Lehmann's bounds on two ¹A₁ levels of HeH₅⁵⁺ (regular octahedron, R = 1 bohr)

Two electrons move in the continuum around fixed nuclei: He and H(1) are the poles of a regular octahedron with every edge R, and H(2), H(3), H(4) and H(5) go round its equator, where R = 1. In atomic units Ĥ = h₁ + h₂ + 1/r₁₂, with h = −∇²/2 − 2/r_He − 1/r_H(1) − 1/r_H(2) − 1/r_H(3) − 1/r_H(4) − 1/r_H(5). Energies omit the nuclear repulsion, 8·1/1 + 4·2/1 + 2·1/1.4142 + 2/1.4142 ≈ 18.828. The point group is C4v, with He at (0, 0, 0.61), H(1) at (0, 0, −0.81) and H(2) at (0.71, 0, −0.10) and the others placed by symmetry. In the sector ¹A₁ (totally symmetric), the levels are E₀ ≤ E₁ ≤ …, with each multiplet counted once. Enclose the lowest few together.

Energy bounds are rounded outwards (lower ones and ρ down, upper ones up), and certified gaps are rounded up. The height above E₀ and its percentage come from the printed bounds.

The states of h below −1.22 are counted by the eigenvalues above 1 of its Birman–Schwinger kernel. Expanding that in 1710 Sturmians, with a bound on the rest, shows that eigenvalue number 30 is at most 0.933, so there are only 29: 9×a₁ + 7×e + 3×b₁ + 3×b₂. Gaussian orbitals |i⟩ approximate those, and 2×a₁ + b₁ + e + b₂ more allow for correlation. Bounds on their residuals prove h ≥ Σ eᵢ|i⟩⟨i| − 1.22(1 − P), where P projects on all 35. These are the main ones used below, with their radius about the centre of charge, their mean inverse distance from each kind of centre (which shows where they sit) and their e:

orbital | √⟨r²⟩ | ⟨1/r_He⟩ | ⟨1/r_H(1)⟩ | ⟨1/r_H(2)⟩ | e
1a₁ | 0.773 | 1.77 | 1.02 | 1.21 | −7.191
2a₁ | 1.04 | 1.49 | 1.33 | 0.97 | −4.977
1e | 1.12 | 0.95 | 0.86 | 1.09 | −4.499
3a₁ | 1.77 | 0.79 | 0.63 | 0.68 | −3.121
4a₁ | 1.5 | 0.89 | 1.06 | 0.78 | −2.922
5a₁ | 2.3 | 0.65 | 0.61 | 0.52 | −2.306

Without repulsion a configuration has its bare energy, the sum of its e. A state with an electron outside P is only known to lie above −7.191 − 1.22 = −8.411, a ceiling on every bound from these orbitals. Bazley's projection restores part of the repulsion: by Cauchy–Schwarz, 1/r₁₂ is at least the operator that is (Q r₁₂ Q)⁻¹ on a set Q of configurations and 0 elsewhere, so that replacement lowers every level.

Alone in Q, a configuration is lifted by 1/⟨r₁₂⟩, which is less than its true ⟨1/r₁₂⟩, while the others stay at their bare energies. The lowest few are:

sector | configuration | bare | ⟨r₁₂⟩ | bare + 1/⟨r₁₂⟩ | ⟨1/r₁₂⟩
¹A₁ | (1a₁)² | −7.191 − 7.191 = −14.382 | 0.9799 | −13.36 | 1.32
¹A₁ | 1a₁ 2a₁ | −7.191 − 4.977 = −12.168 | 1.020 | −11.19 | 1.31
¹A₁ | 1a₁ 3a₁ | −7.191 − 3.121 = −10.312 | 1.744 | −9.74 | 0.800
¹A₁ | 1a₁ 4a₁ | −7.191 − 2.922 = −10.113 | 1.593 | −9.49 | 0.832
¹A₁ | (2a₁)² | −4.977 − 4.977 = −9.954 | 1.330 | −9.20 | 1.04
¹A₁ | 1a₁ 5a₁ | −7.191 − 2.306 = −9.497 | 2.255 | −9.05 | 0.588
¹A₁ | (1e)² | −4.499 − 4.499 = −8.998 | 1.423 | −8.30 | 0.996

That projection supplies a ρ ≤ Eₙ. Take the lowest n Ritz functions ψ of K correlated Gaussians, with upper bounds λ and residuals r = (Ĥ − λ)ψ. If their matrix of (Ĥ − x)(Ĥ − ρ) has k negative eigenvalues, then at least k levels lie between x and ρ, so Eₙ₋ₖ > x. That is Lehmann's bound. Even with half its kinetic energy, h is certified to stay above −9.3. So with T the electrons' kinetic energy and any s > 0, Ĥ + c ≥ (T + s)/2 for c = 18.6 + s/2. Dividing the product by Ĥ + c gives a weighted bound, in which (ρ + c)μ takes the place of ‖r‖² when x is near λ, for a certified μ ≥ 2⟨r|(T + s)⁻¹|r⟩. For comparison, "one by one" estimates the gap from applying that to single functions from the top down, each taking as its ρ the better of the result for the level above and Bazley's bound on it.

¹A₁ has 11·12/2 (a₁⊗a₁) + 8·9/2 (e⊗e) + 4·5/2 (b₁⊗b₁) + 4·5/2 (b₂⊗b₂) = 122 configurations. With Q made from the lowest orbitals:

orbitals | size of Q | E₀ ≥ | E₁ ≥ | E₂ ≥
1 | 1 | −13.362 | −12.168 | −10.312
2 | 3 | −13.335 | −11.175 | −10.312
4 | 4 | −13.309 | −11.173 | −10.312
5 | 7 | −13.282 | −11.170 | −10.113
7 | 12 | −13.279 | −11.146 | −9.704
11 | 20 | −13.273 | −11.109 | −9.697
16 | 44 | −13.260 | −11.103 | −9.667
29 | 85 | −13.255 | −11.092 | −9.664
31 | 106 | −13.227 | −11.077 | −9.624
35 | 122 | −13.221 | −11.063 | −9.624

Take n = 2, ρ = −9.624, s = 5 and c = 21.1. In brackets is each Ritz value's gap to its weighted lower bound, with both rounded outwards:

K | λ₀ | λ₁ | seconds
4 | −13.040 (0.532) | −10.785 (1.956) | 0.3
8 | −13.110 (0.256) | −10.904 (0.785) | 0.8
16 | −13.137 (0.065) | −10.937 (0.236) | 2.3
32 | −13.144 (0.014) | −10.949 (0.054) | 7.1
64 | −13.1460 (0.0026) | −10.9515 (0.0097) | 26
128 | −13.14624 (0.00043) | −10.9519 (0.0016) | 98

At K = 128, the certified gaps compare with the estimates from the matrix's diagonal alone:

level | ‖r‖²/(ρ − λ) | unweighted gap | μ(ρ + c)/(ρ − λ) | weighted gap | one by one
E₀ | 0.435/3.52224 ≈ 0.12 | 0.13 | 0.000126·11.476/3.52224 ≈ 0.00041 | 0.00043 | 0.00058
E₁ | 0.417/1.3279 ≈ 0.31 | 0.32 | 0.000173·11.476/1.3279 ≈ 0.0015 | 0.0016 | 0.0015

level | leading configurations (uncertified) | best enclosure | height above E₀
E₀ | (1a₁)² 98% | [−13.14667, −13.14624] | —
E₁ | 1a₁ 2a₁ 96% | [−10.9535, −10.9519] | [2.19274, 2.19477] (±0.046%)